Vibrational levels v = 0 to 4 of ⁷²Ge¹H

The ²Π state of ⁷²Ge¹H, not rotating and with electron spin ignored, is modelled in cm⁻¹ on the whole line by

H = −38.16 d²/dx² + V, V = 23870y² + 700y³ + 2200y⁴ + 1100y⁵ + 500y⁶, y = 1 − e⁻ˣ < 1.

Here x = 1.5(r − 1.592) for a bond length r in Å, and the reduced mass 0.9939 u gives the kinetic coefficient K = 38.16. V was fitted to CCSD(T)/def2-TZVPP energies from 1.27 to 2.30 Å (rms error 3 cm⁻¹ about its unrounded minimum) and made to keep a single well outside that range; the rounded numbers define H.

Enclose the eigenvalues E₀ < … < E₄. Could a single Morse curve have these 5 levels? All claims are about this model, not about experiment.

Bounds, including derived ones and any figure marked "at least", are rounded outwards (lower ones down, upper ones up). Unless stated otherwise, widths and differences come from the printed numbers.

A lower bound on E₄ from a trial function needs one on E₅ first. The Morse curve M = 24800(y + 0.005)² − 135 lies under V, since V − M ≈ 134.4 − 248y − 930y² + 700y³ + 2200y⁴ + 1100y⁵ + 500y⁶ is never negative for y ≤ 1 (Sturm's theorem). Its levels, 1955.357(v + ½) − 38.16(v + ½)² − 135, are lower bounds by the min–max principle: E₀ ≥ 833.1, E₁ ≥ 2712.1, E₂ ≥ 4514.8, E₃ ≥ 6241.2, E₄ ≥ 7891.3 and E₅ ≥ 9465.1.

As trial functions take φ_v = exp(−(25 − v)x − 25.4e⁻ˣ) L_v^(50 − 2v)(50.8e⁻ˣ), with L a Laguerre polynomial. They are the eigenfunctions of a Morse curve close to 24619(y + 0.00394)², and their mean energies ε and variances σ² are rational. Kato's inequalities, ε − σ²/(β − ε) ≤ E_v ≤ ε + σ²/(ε − α) for E_(v−1) ≤ α < ε < β ≤ E_(v+1), pass each level's best bound so far to its neighbour. Going down, the first step is 7964.533 − 3616.9/(9465.1 − 7964.533) for E₄. Going up from E₀ ≤ 948.04, the first step is 2794.268 + 1402/1846.228 for E₁.

v | ε | σ² | lower | upper
0 | 948.039 | 682.8 | 947.66 | 948.04
1 | 2794.268 | 1402 | 2793.48 | 2795.03
2 | 4578.709 | 1366 | 4577.91 | 4579.48
3 | 6301.978 | 1432 | 6301.11 | 6302.81
4 | 7964.533 | 3616.9 | 7962.12 | 7966.71

Lehmann's method uses all functions at once: if (H − λ)(H − 9465.1) is negative on a j-dimensional space, at least j levels lie between λ and 9465.1, and as at most 5 lie below that, E_(5−j) > λ. Take exp(−(21 + k)x − 25.4e⁻ˣ) for k = 0, …, N − 1, which span φ₀ to φ₄ at N = 5. With Ritz values from above, the widths, in parts per million of the fundamental (1846 cm⁻¹), are as follows. The first row is the table above, and the others are taken before rounding. Only the first row's time includes optimizing the exponents.

functions | E₀ | E₁ | E₂ | E₃ | E₄ | time
one each | 210 | 840 | 850 | 920 | 2500 | 500 ms
N = 5 | 0.064 | 4.7 | 59 | 190 | 1200 | 7 ms
N = 9 | <0.001 | <0.001 | 0.013 | 0.43 | 150 | 10 ms
N = 13 | <0.001 | <0.001 | <0.001 | 0.0020 | 0.012 | 20 ms

Combining the same 5 functions divides the width by 3300 for E₀, and by 2.1 for E₄. For v = 2, ε is provably below E_v (by 0.10), so the mean alone would have been a false upper bound. The best of these enclosures for ⁷²Ge¹H, rounded outwards, are:

v | E_v | E_v − 2E_(v−1) + E_(v−2)
0 | [947.7196, 947.7197] | –
1 | [2794.1855, 2794.1856] | –
2 | [4578.8098, 4578.8099] | [−61.8418, −61.8414]
3 | [6301.8315, 6301.8316] | [−61.6028, −61.6024]
4 | [7963.3410, 7963.3411] | [−61.5124, −61.5120]

A Morse spectrum has equal second differences, so these levels are not one. Extrapolating it from the lowest three gives 6E₂ − 8E₁ + 3E₀ for v = 4. That lies in [7962.5328, 7962.5345], and is too low by at least 0.80 cm⁻¹.

Gaps and ratios use the printed bounds unless stated. Intermediate decimals and uncertified values are each rounded from full precision.